Γ₈⊗t₂ Jahn–Teller model: lowest level of a sector

An electronic quartet is coupled to three degenerate vibrations aᵢ through Hermitian 4×4 matrices with ΓᵢΓₖ + ΓₖΓᵢ = 2δᵢₖ. Their number of quanta, N = Σaᵢ†aᵢ, has no cut-off, and in units of one quantum
H = N + 0.8ΣᵢΓᵢ(aᵢ + aᵢ†).
Enclose the lowest energy E among the states that H connects to a state of one quantum that ΣΓᵢaᵢ annihilates.

Bounds are rounded outwards (lower ones down, upper ones up). Gaps, misses and percentage errors come from the printed numbers.

With A = ΣΓᵢaᵢ, anticommutation gives AA† + A†A = 2N + 3. So repeated A† generates a chain from N = 1, along which A†A takes the values 0, 5, 2, 7, 4, …. In this chain d(n) = ⟨n|H|n⟩ and β(n) = ⟨n−1|H|n⟩², counting sites from 0.
d(2j) = 2j + 1, β(2j) = 0.64(2j).
d(2j+1) = 2j + 2, β(2j+1) = 0.64(2j+5).
Thus d = 1, 2, 3, 4, 5, 6, 7, 8, … and β = 0, 3.2, 1.28, 4.48, 2.56, 5.76, 3.84, 7.04, ….

For any weight q > 0, a link can lower the energy by at most qψ(n)² + (β/q)ψ(n−1)², by a completed square. So H ≥ diag R, with R(n) = d(n) − q(n) − β(n+1)/q(n+1) and q(0) = 0. The weights q(2j) = 2j and q(2j+1) = 0.4(2j+5) give
R(2j) = 2j + 1 − 2j − 1.6 = −0.6,
R(2j+1) = 2j + 2 − 0.4(2j+5) − 0.64 = 1.2j − 0.64.
So R = −0.6, −0.64, −0.6, 0.56, −0.6, … and E ≥ R(1) = −0.64.

Now keep sites 0 to 6 exact. For the tail, q(2j) = 0.8(2j) and q(2j+1) = 0.5(2j+5) give
R(2j) = 2j + 1 − 0.8(2j) − 1.28 = 0.4j − 0.28,
R(2j+1) = 2j + 2 − 0.5(2j+5) − 0.8 = j − 1.3.
Beyond site 6, R(n) ≥ R(8) = 1.32 ≥ x = −0.567, so there the pivots of H − x, eliminated inwards by p(n) = d(n) − x − β(n+1)/p(n+1), are at least q(n). From q(7) = 5.5, rounding down:
p(6): 7.567 − 7.04/5.5 → 6.287
p(5): 6.567 − 3.84/6.287 → 5.956
p(4): 5.567 − 5.76/5.956 → 4.599
p(3): 4.567 − 2.56/4.599 → 4.01
p(2): 3.567 − 4.48/4.01 → 2.449
p(1): 2.567 − 1.28/2.449 → 2.044
p(0): 1.567 − 3.2/2.044 → 0.001
All are positive, so E ≥ −0.567. The state ψ = (50, −44, 20, −11, 4, −1) has Σψ² = 4974 and Σdψ² = 2500 + 3872 + 1200 + 484 + 80 + 6 = 8142, and the links subtract 2(2200√3.2 + 880√1.28 + 220√4.48 + 44√2.56 + 4√5.76) ≥ 10953.4, so ⟨H⟩ ≤ (8142 − 10953.4)/4974 ≤ −0.565.

The coupling lowers the level by S = d(0) − E ≈ 1.57. Each row is a separate certificate, whose pivots keep more digits than the worked ones.
last site kept | lower (pivots) | upper (chain cut there) | gap/S | time
1 | −0.70 | −0.35 | 0.22 | 3 ms
2 | −0.581 | −0.499 | 0.052 | 3 ms
4 | −0.5671 | −0.5639 | 0.0020 | 3 ms
5 | −0.56616 | −0.56582 | 2.2e-4 | 3 ms
7 | −0.5660501 | −0.5660467 | 2.2e-6 | 4 ms
9 | −0.566049091 | −0.566049072 | 1.2e-8 | 3 ms

The bound −0.64 misses by 4.7% of S, of which 71% is ⟨R⟩ − R(1) and 29% the dropped squares. Uncertified, ⟨N⟩ ≈ 1.63.

Second-order perturbation theory about site 0 gives 1 − 3.2/1 ≈ −2.200, which is too low by 104% of S. Fourth order adds (3.2/1²)(3.2/1 − 1.28/2) ≈ 8.192, and the sum, 5.992, is too high by 418% of S.

With the couplings scaled by λ, new round weights, and the miss and S taken from each row's upper bound:
λ | bound from the least R | E | its miss/S
0.25 | 0.8000 | [0.8241, 0.8242] | 14%
0.5 | 0.3600 | [0.4366, 0.4367] | 14%
1.5 | −1.940 | [−1.753, −1.752] | 6.8%
2 | −3.685 | [−3.125, −3.124] | 14%
3 | −7.510 | [−6.568, −6.567] | 12%